Four strictly correlated electrons in a row of three Gaussian dots

On a continuous line, the density ρ is a sum of normalized peaks, with weights 1 for exp(−x²), 2.1 for exp(−0.25(x − 3)²) and 0.9 for exp(−2(x − 6)²). Pairs at distance d repel with w = 1/d. V is the least mean repulsion of any plan, a joint distribution of the four positions with density ρ.

Bounds on the repulsion are rounded outwards (lower ones down, upper ones up), but the terms of a sum to the nearest. Gaps come from the printed numbers.

Let N(x) be the mean number to the left of x. For falling, convex w, Seidl's plan is optimal (Colombo, De Pascale and Di Marino): draw t uniformly from (0, 1), and put the electrons where N(x) = t, t + 1, t + 2 and t + 3. It keeps the count in every interval as steady as whole numbers allow. Here the electrons' territories meet at x = 0.81, 2.92 and 5.14.

To bound its energy, cut t into K equal slices. Since w is convex, a pair's mean repulsion in a slice is at least w at its mean distance (Jensen), and at most the chord of w there, drawn across all distances that the positions' ranges allow (w at the least, if they are unbounded). For K = 5, with the chords from unrounded positions:
t | ranges of the positions | mean positions | repulsion ≥ | ≤
0 to 0.2 | −∞ to −0.62, 0.81 to 1.28, 2.92 to 3.25, 5.14 to 5.57 | −1.015, 1.036, 3.085, 5.370 | 0.4876 + 0.2439 + 0.1566 + 0.4880 + 0.2307 + 0.4376 ≥ 2.044 | 2.348
0.2 to 0.4 | −0.62 to −0.22, 1.28 to 1.78, 3.25 to 3.61, 5.57 to 5.85 | −0.411, 1.532, 3.430, 5.715 | 0.5147 + 0.2603 + 0.1632 + 0.5269 + 0.2391 + 0.4376 ≥ 2.141 | 2.213
0.4 to 0.6 | −0.22 to 0.10, 1.78 to 2.20, 3.61 to 4.01, 5.85 to 6.11 | −0.06, 1.99, 3.80, 5.98 | 0.4878 + 0.2591 + 0.1656 + 0.5525 + 0.2506 + 0.4587 ≥ 2.174 | 2.237
0.6 to 0.8 | 0.10 to 0.43, 2.20 to 2.57, 4.01 to 4.51, 6.11 to 6.41 | 0.263, 2.390, 4.245, 6.254 | 0.4701 + 0.2511 + 0.1669 + 0.5391 + 0.2588 + 0.4978 ≥ 2.183 | 2.254
0.8 to 1 | 0.43 to 0.81, 2.57 to 2.92, 4.51 to 5.14, 6.41 to ∞ | 0.611, 2.745, 4.820, 6.710 | 0.4686 + 0.2376 + 0.1640 + 0.4819 + 0.2522 + 0.5291 ≥ 2.133 | 2.480

Averaging over the slices, with the last upper bound standing for V in gap/V:
K | V ≥ | V ≤ | gap/V | time
1 | 2.13 | no bound | – | 0.01 s
2 | 2.13 | 3.24 | 52% | 0.02 s
5 | 2.1350 | 2.3064 | 8.0% | 0.04 s
20 | 2.1370 | 2.1527 | 0.73% | 0.1 s
100 | 2.13752 | 2.13902 | 0.070% | 0.6 s
500 | 2.137594 | 2.137811 | 0.010% | 3 s

The dual certificate is the Kantorovich potential u, whose slope at x is the leftward force from the other electrons when one is at x. With u(−∞) = 0, uncertified and from unrounded positions:
x | ρ | N(x) | the others | u′ | u
−1.5 | 0.063 | 0.018 | 0.8, 2.9, 5.2 | 0.25 | 0.81
−1 | 0.22 | 0.084 | 1.0, 3.1, 5.3 | 0.34 | 0.96
−0.5 | 0.47 | 0.254 | 1.4, 3.3, 5.6 | 0.37 | 1.14
0 | 0.63 | 0.536 | 2.1, 3.9, 6.0 | 0.33 | 1.31
0.5 | 0.56 | 0.841 | 2.6, 4.6, 6.5 | 0.30 | 1.47
1 | 0.43 | 1.087 | −1.0, 3.1, 5.4 | 0.03 | 1.57
1.5 | 0.40 | 1.286 | −0.4, 3.4, 5.7 | 0.06 | 1.59
2 | 0.47 | 1.501 | −0.1, 3.8, 6.0 | 0.13 | 1.64
2.5 | 0.56 | 1.760 | 0.4, 4.4, 6.3 | 0.13 | 1.71
3 | 0.59 | 2.050 | −1.2, 0.9, 5.3 | −0.09 | 1.74
3.5 | 0.56 | 2.340 | −0.3, 1.6, 5.8 | −0.16 | 1.68
4 | 0.46 | 2.597 | 0.1, 2.2, 6.1 | −0.15 | 1.60
4.5 | 0.35 | 2.798 | 0.4, 2.6, 6.4 | −0.05 | 1.54
5 | 0.32 | 2.955 | 0.7, 2.8, 6.9 | 0.02 | 1.54
5.5 | 0.56 | 3.162 | −0.7, 1.2, 3.2 | −0.27 | 1.44
6 | 0.78 | 3.514 | 0.0, 2.0, 3.8 | −0.30 | 1.30
6.5 | 0.46 | 3.843 | 0.5, 2.6, 4.6 | −0.38 | 1.13
7 | 0.11 | 3.975 | 0.8, 2.9, 5.1 | −0.35 | 0.94

Moving the peaks, with their shapes fixed (K = 200):
centres | V ≥ | V ≤
0, 1.5, 3 | 3.4191 | 3.4202
0, 2.25, 4.5 | 2.66449 | 2.66545
0, 4.5, 9 | 1.56552 | 1.56584
0, 6, 12 | 1.29330 | 1.29358